The ground-state spin of Fe₁₄ as a tetrakis hexahedron

All 14 sites are Fe³⁺ (s = 5/2). H = Σ J Sᵢ·Sⱼ over 36 bonds (model values, cm⁻¹):
J = 20 on the path 1–2–…–14, 1–4, 1–6, 1–7, 2–4, 2–7, 2–12, 2–13, 3–10, 3–12, 4–6, 4–10, 5–9, 5–10, 6–8, 6–9, 7–13, 7–14, 8–14, 9–11, 9–14, 10–12, 11–14, 12–14
Without diagonalizing, which total spin from 0 to 35 has the least energy E(S)? M is the total Sᶻ.

Bounds are rounded outwards (lower ones down, upper ones up). Differences and the percentage come from the printed bounds.

Lieb–Mattis fails on the loop 1–2–4–1, with its 3 antiferromagnetic bonds. A best collinear state turns 4, 7, 9, 12 down and frustrates 12 bonds, for an energy −4500 + 2×1500 = −1500 and |M| = 15. Others tie with it at |M| = 0, 5 and 10.

S(A) sums the spins on the sites A, and a ⊗ b → c gives the sizes of two spins and of their sum. In a coupled state Sᵢ acts as gᵢS(A) (projection theorem), with g = 1 at first. Joining A to B adds the energy K times the product S(A)·S(B), where K = Σ J gᵢgⱼ over the bonds between them:
  Align S(1,3,5,8,11,13) to 15: g = 1/6.
  Align S(2,6,10,14) to 10: g = 1/4.
  Align S(4,7,9,12) to 10: g = 1/4.
  S(2,6,10,14) with S(4,7,9,12), 10 ⊗ 10 → 10: product (110 − 110 − 110)/2 = −55, K = 12×20×(1/4)×(1/4) = 15, energy −825; g scales by 1/2 and 1/2.
  S(1,3,5,8,11,13) with S(2,4,6,7,9,10,12,14), 15 ⊗ 10 → 5: product (30 − 240 − 110)/2 = −160, K = 24×20×(1/8)×(1/6) = 10, energy −1600.
So min E ≤ −825 − 1600 = −2425, with S = 5. A matrix-product state certifies E(5) ≤ −2504.3. Any sector with a lower bound above that is out.

Split H − 150M into solvable pieces and their symmetry images, whose minima add up to a lower bound. M′ is a piece's own M:
  5 S(1,2,4)² − 25M′ is least at spin 3/2: 5×3.75 − 25×(3/2) = −18.75 [24 images]
Bonds in several pieces get their full J: 2×10 = 20 on 1–2, 2–4 (and bonds equivalent by symmetry). The pieces' fields total 4×25 = 100 on 1, 3, 5, 8, 11, 13; 6×25 = 150 on 2, 4, 6, 7, 9, 10, 12, 14. The field missing on single spins costs at most 6×50×(5/2) = 750. Subtract the squares' s(s+1) terms, 3150. The sum is −24×18.75 − 750 − 3150 = −4350, so at M = S, E(S) ≥ −4350 + 150S. That reaches −2504.3 at S ≈ 12.30, and excludes S ≥ 13.

A moment bound minimizes ⟨H⟩ requiring only ⟨O†O⟩ ≥ 0 for spin polynomials O of a given degree (at degree 3, scalars and vectors on connected sites), and that S² acts as S(S+1) in the moments used. Optimality adds two facts about a sector's lowest state: ⟨[H, Sᵢ·Sⱼ×Sₖ]⟩ = 0, and ⟨[O, [H, O]]⟩ ≥ 0 for O = Σ c Sᵢ·Sⱼ. Certified bounds on E(S) (costs are for S = 5), with a dash where one wasn't run:
S | multiplets | degree 1 (7 moments, <0.1 s) ≥ | degree 2 (145, 0.2 s) ≥ | + optimality (145, 0.3 s) ≥ | + degree 3 (1409, 6 s) ≥ | trial ≤
0 | 5.6×10⁷ | −2887.6 | −2383.7 | – | – | –
1 | 1.7×10⁸ | −2998.1 | −2443.4 | – | – | –
2 | 2.6×10⁸ | −3059.9 | −2488.3 | – | – | –
3 | 3.4×10⁸ | −3105.0 | −2518.4 | −2515.2 | −2497.7 | –
4 | 4.0×10⁸ | −3134.4 | −2533.8 | −2530.5 | −2512.4 | −2504.0
5 | 4.4×10⁸ | −3148.6 | −2534.4 | −2531.0 | −2512.4 | −2504.3
6 | 4.5×10⁸ | −3147.7 | −2520.0 | −2516.6 | −2497.8 | −2489.9
7 | 4.4×10⁸ | −3131.6 | −2490.8 | – | – | –
8 | 4.2×10⁸ | −3100.5 | −2446.8 | – | – | –
9 | 3.8×10⁸ | −3054.4 | −2387.8 | – | – | –
10 | 3.3×10⁸ | −2993.3 | −2313.9 | – | – | –
11 | 2.8×10⁸ | −2917.1 | −2225.0 | – | – | –
12 | 2.3×10⁸ | −2825.9 | −2121.2 | – | – | –
The spins not listed are already excluded.

Degree 1 removes none; degree 2 removes S = 0, 1, 2 and 7 to 12; optimality removes none; degree 3 removes S = 3 and 6. E(5) is enclosed to 8.1 cm⁻¹ (0.32% of 2504.3). The bounds don't decide between S = 4 and 5. The trial energy for S = 4 is 0.3 cm⁻¹ above that for 5, and E(4) is enclosed to 8.4.

Uncertified mean ⟨Sᶻᵢ⟩ at M = S = 5 in the last relaxation (trial state in brackets): 2.17 (2.18) on {1,3,5,8,11,13}, −1.00 (−1.01) on {2,4,6,7,9,10,12,14}. Over all sites they add up to M, apart from rounding.